A random-field ferromagnet on the square lattice, repeating every 36 sites

The infinite square lattice consists of the integer points (x, y), with metric R² = x² + y². Spins σ = ±1 have H = −Σ J σσ′ − Σ η σ, with bonds on the pairs at R² = 1. The couplings have periods (6,0) and (0,6). Counting x from 0 along each row, the rows y = 0 to 5 of a cell are abcdef, ghijkl, mnopqr, stuvwx, yzABCD, FGKLMN. Two letters name a bond, which may cross into the next cell. Unless listed, J = 1 and η = 0.

Sample 1: η = −1 on e, o, x, D; η = 1 on N; η = −2 on h, B; η = 2 on z; η = −3 on g, k, K; η = 3 on r, y; η = −4 on c, w, A; η = 4 on a, b, m, G, L.
Sample 2: η = −1 on i, L; η = 1 on l, N; η = −2 on n, t; η = 2 on o, v; η = −3 on h; η = 3 on z; η = −4 on p, A, C; η = 4 on d, G.
Sample 3: η = −1 on i, j, B; η = 1 on u, M; η = −2 on e, w; η = 2 on g, h, k, s, z, A, C; η = −3 on n, o, p, v, N; η = 3 on c, d, f, x; η = 4 on m.
Sample 4: η = −1 on n, s, x, A, F; η = 1 on f, i, o; η = −2 on m, L; η = −3 on g, r, y, C; η = 3 on a, u, N; η = −4 on b, p, G, M; η = 4 on e.

Bound each sample's ground-state energy per cell, E₀, over all configurations of the infinite lattice.

Per cell, E = −S + 2W, where S is the sum of the strengths |J| and |η|, and W is that sum over the broken (positive) terms. A path of bonds between opposite fields, written [a…b], must break a bond or an end's field. If such paths are weighted so that those through each term add to at most its strength, their total weight is at most W. Those tried here repeat no letter and have at most 6 terms.

Sample 1 has S = 130. Its shortest candidates have 3 terms ([BL], [DN], [GK], [KL], [ag], [bc], [bh], [gm], [rx], [yD], [zA]), and the best weights give W ≥ 10. Breaking ag, bc, bh, gm, rx, zA, BL, GK, KL, D in every cell (a single letter is a field) would pay for these, but gives [afe] no break. Allowing up to 4, 5, 6 terms (52, 161, 458 candidates) gives 16, 20, 21.
The certificate puts weight 1 on [ag], [bh], [bc], [gm], [zA], [BL], [GK], [KL], [cdL], [eMN], [glr], [hnm], [msx], [rxw], [rqw], [aflk], [ontz], [wCDy], [BCML], [DNFG], [ystuA]. So E₀ ≥ −130 + 2·21 = −88.
Setting σ = +1 only on a, b, m, r, y, z, F, G, L breaks af, ag, bc, bh, dL, gm, lr, mn, ms, qr, rx, sy, tz, yD, zA, BL, FN, GK, KL, LM, N, so W = 21 and E₀ = −88. The shortest paths proved 48% of W.

Sample 2 has S = 110. Its shortest candidates have 3 terms ([dL], [io], [no], [op], [pv], [tz], [zA]), and the best weights give W ≥ 6. Breaking dL, pv, tz, zA, o in every cell would pay for these, but gives [djp] no break. Allowing up to 4, 5, 6 terms (31, 80, 266 candidates) gives 13, 15, 16.
The certificate puts weight 1 on [dL], [no], [op], [pv], [tz], [zA], [djp], [dci], [hbG], [hgl], [vBA], [AKG], [CMN], [zyDC], [dekqp], [tsyFG]. So E₀ ≥ −110 + 2·16 = −78.
Setting σ = +1 only on z, G breaks bG, tz, yz, zA, FG, GK, d, l, o, v, N, so W = 16 and E₀ = −78. The shortest paths proved 38% of W.

Sample 3 has S = 126. Its shortest candidates have 3 terms ([AB], [BC], [MN], [ci], [de], [dj], [eM], [ef], [ek], [fN], [hi], [hn], [jk], [mn], [ou], [uv], [wC], [wx]), and the best weights give W ≥ 12. Breaking fN, hn, mn, wx, wC, e, i, j, u, B, M in every cell would pay for these, but gives [cio] no break. Allowing up to 4, 5 terms (63, 199 candidates) gives 19, 20.
The certificate puts weight 1 on [ci], [dj], [de], [ef], [fN], [hn], [mn], [uv], [wC], [BC], [MN], [hio], [kqp], [kjp], [nts], [ouA], [vBA], [vwx], [xDN], [wqrx]. So E₀ ≥ −126 + 2·20 = −86.
Setting σ = −1 only on i, j, n, o, p, v, w breaks ci, dj, hi, hn, jk, mn, nt, ou, pq, qw, uv, vB, wx, wC, e, B, N, so W = 20 and E₀ = −86. The shortest paths proved 60% of W.

Sample 4 has S = 125. Its shortest candidates have 3 terms ([FN], [MN], [aF], [ab], [ag], [eM], [no], [op], [uA]), and the best weights give W ≥ 7. Breaking ab, ag, eM, uA, MN, o, F in every cell would pay for these, but gives [aFy] no break. Allowing up to 4, 5 terms (45, 155 candidates) gives 14, 15.
The certificate puts weight 1 on [ag], [ab], [eM], [no], [uA], [FN], [MN], [aFy], [bhi], [edL], [flr], [pvu], [pou], [yDN], [ekjp]. So E₀ ≥ −125 + 2·15 = −95.
Setting σ = +1 only on a, e, f, N breaks ab, ag, aF, de, ek, eM, fl, DN, FN, MN, i, o, u, so W = 15 and E₀ = −95. The shortest paths proved 47% of W.

All this took 2 s.